Closed-form bounds for a C₂₀H₁₄ hydrocarbon with four hexagons in the Hubbard model

The molecule is C₂₀H₁₄, with the SMILES C=Cc1cc2cccc3c(C=C)cc4cccc1c4c23. Its 20 carbons, numbered in that order, have one π orbital each, and the 23 bonds are 1–2–…–12, 13–14–…–20, 3–18, 5–20, 9–20, 10–13 and 14–19. The Hamiltonian is H = −t Σ hᵢⱼ + U Σ nᵢ↑nᵢ↓, where hᵢⱼ = Σσ (c†ᵢσ cⱼσ + h.c.) hops along a bond. Here t = 1 and U = 6, so energies are in units of t.

We bracket E₀, the lowest energy of this finite lattice model with 20 π electrons, from the bond graph and its spectrum. Working figures are rounded, while bounds come from interval arithmetic.

Bounds are rounded outwards (lower ones down, upper ones up), and working figures to the nearest. Gaps and percentages come from the printed bounds.

The graph is bipartite, with the 10 atoms 1, 3, 5, 7, 9, 11, 13, 15, 17 and 19 on one sublattice and 10 on the other, so by Lieb's theorem the ground state has spin 0. Its adjacency matrix A has no zero eigenvalues, and the eigenvalues are ±x, where y = x² solves y¹⁰ − 23y⁹ + 219y⁸ − … + 36 = 0. So x = 2.5763, 2.0696, 1.9633, 1.5867, 1.3241, 1.2030, 1.1155, 0.8301, 0.6597 and 0.3712. Dropping the repulsion gives E₀ ≥ −2Σx ≥ −27.400.

Langer and Mattis's bound splits H − 30 by spin, into two copies of Tσ + 1.5Σsᵢ(nᵢσ − ½), where Tσ is one spin's hopping and sᵢ = 2nᵢ,−σ − 1 = ±1 is conserved. With s the diagonal matrix of those signs, each is at least −½tr√(A² + 2.25 − 1.5(As + sA)). Changing sign on one sublattice reverses only the last term, so by concavity it can be dropped:
E₀ ≥ 30 − tr√(A² + 2.25) ≈ 30 − 2(2.9812 + 2.5560 + 2.4707 + 2.1835 + 2.0008 + 1.9228 + 1.8693 + 1.7144 + 1.6387 + 1.5452) = −11.7652, and the certified bound is E₀ ≥ −11.766.

Counting closed walks avoids the eigenvalues. From tr A² = 46, Jensen's inequality gives E₀ ≥ 30 − 20√(23/10 + 2.25) ≥ −12.662. The graph has 23 bonds, 34 two-bond paths, 52 three-bond paths, eight three-armed stars and four 6-cycles, so tr A⁴ = 2×23 + 4×34 = 182 and tr A⁶ = 2×23 + 12×34 + 6×52 + 12×8 + 12×4 = 910. The Gauss rule with these moments of y = x² has nodes at the roots of 127y² − 819y + 728, 1.0647 and 5.3842, with weights 14.2802 and 5.7198. It can only overestimate √(y + 2.25), whose fourth derivative is negative, so E₀ ≥ −11.803, which recovers 96% of the 0.896 that Jensen lost.

For upper bounds, let the two spins fill the negative levels of −A with opposite staggered potentials ±Δ. At Δ = 2.6, with ω = √(x² + Δ²), each eigenvalue ±x contributes −x²/ω to the hopping energy and Δ/ω to the total staggered moment.

x | eigenvalues | ω | x²/ω | Δ/ω
2.5763 | 2 | 3.6602 | 1.8134 | 0.7103
2.0696 | 2 | 3.3231 | 1.2889 | 0.7824
1.9633 | 2 | 3.2580 | 1.1831 | 0.7980
1.5867 | 2 | 3.0459 | 0.8266 | 0.8536
1.3241 | 2 | 2.9177 | 0.6009 | 0.8911
1.2030 | 2 | 2.8648 | 0.5052 | 0.9076
1.1155 | 2 | 2.8292 | 0.4398 | 0.9190
0.8301 | 2 | 2.7293 | 0.2525 | 0.9526
0.6597 | 2 | 2.6824 | 0.1622 | 0.9693
0.3712 | 2 | 2.6264 | 0.0525 | 0.9899

The hopping energy is −14.2502, and the moment per atom is m = 0.87738. Each atom's double occupancy is (1 − mᵢ²)/4, and uneven moments only lower the total, so this spin-density wave's repulsion is at most 30(1 − m²) ≈ 6.9061, and E₀ ≤ −7.344. A self-consistent unrestricted determinant reaches −7.371, with |n↑ − n↓| = 0.94 (1, 12), 0.89 (2, 4, 6, 7, 8, 11, 13, 15, 16, 17), 0.85 (19, 20) and 0.84 (3, 5, 9, 10, 14, 18) on the atoms in brackets.

A product of singlets puts the six-electron ground state on the hexagons {5, 6, 7, 8, 9, 20} and {14, 15, 16, 17, 18, 19} (at most −2.6485 each) and the two-electron one on 1–2, 3–4, 10–13 and 11–12 (3 − √13 = −0.6056 each). The other seven bonds average to zero, so E₀ ≤ −7.719.

With the product of singlets, −11.766 ≤ E₀ ≤ −7.719, a gap of 52% of that state's binding energy from separate atoms. The ground state is also a trial state at any other U′, with energy E₀ + (U′ − 6)D, where D = Σ⟨nᵢ↑nᵢ↓⟩. Langer and Mattis's bound is −19.607 at U′ = 2 and −4.767 at U′ = 18.5, so (−4.767 + 7.719)/12.5 ≤ D ≤ (−7.719 + 19.607)/4. The mean double occupancy D/20 therefore lies between 0.011 and 0.149.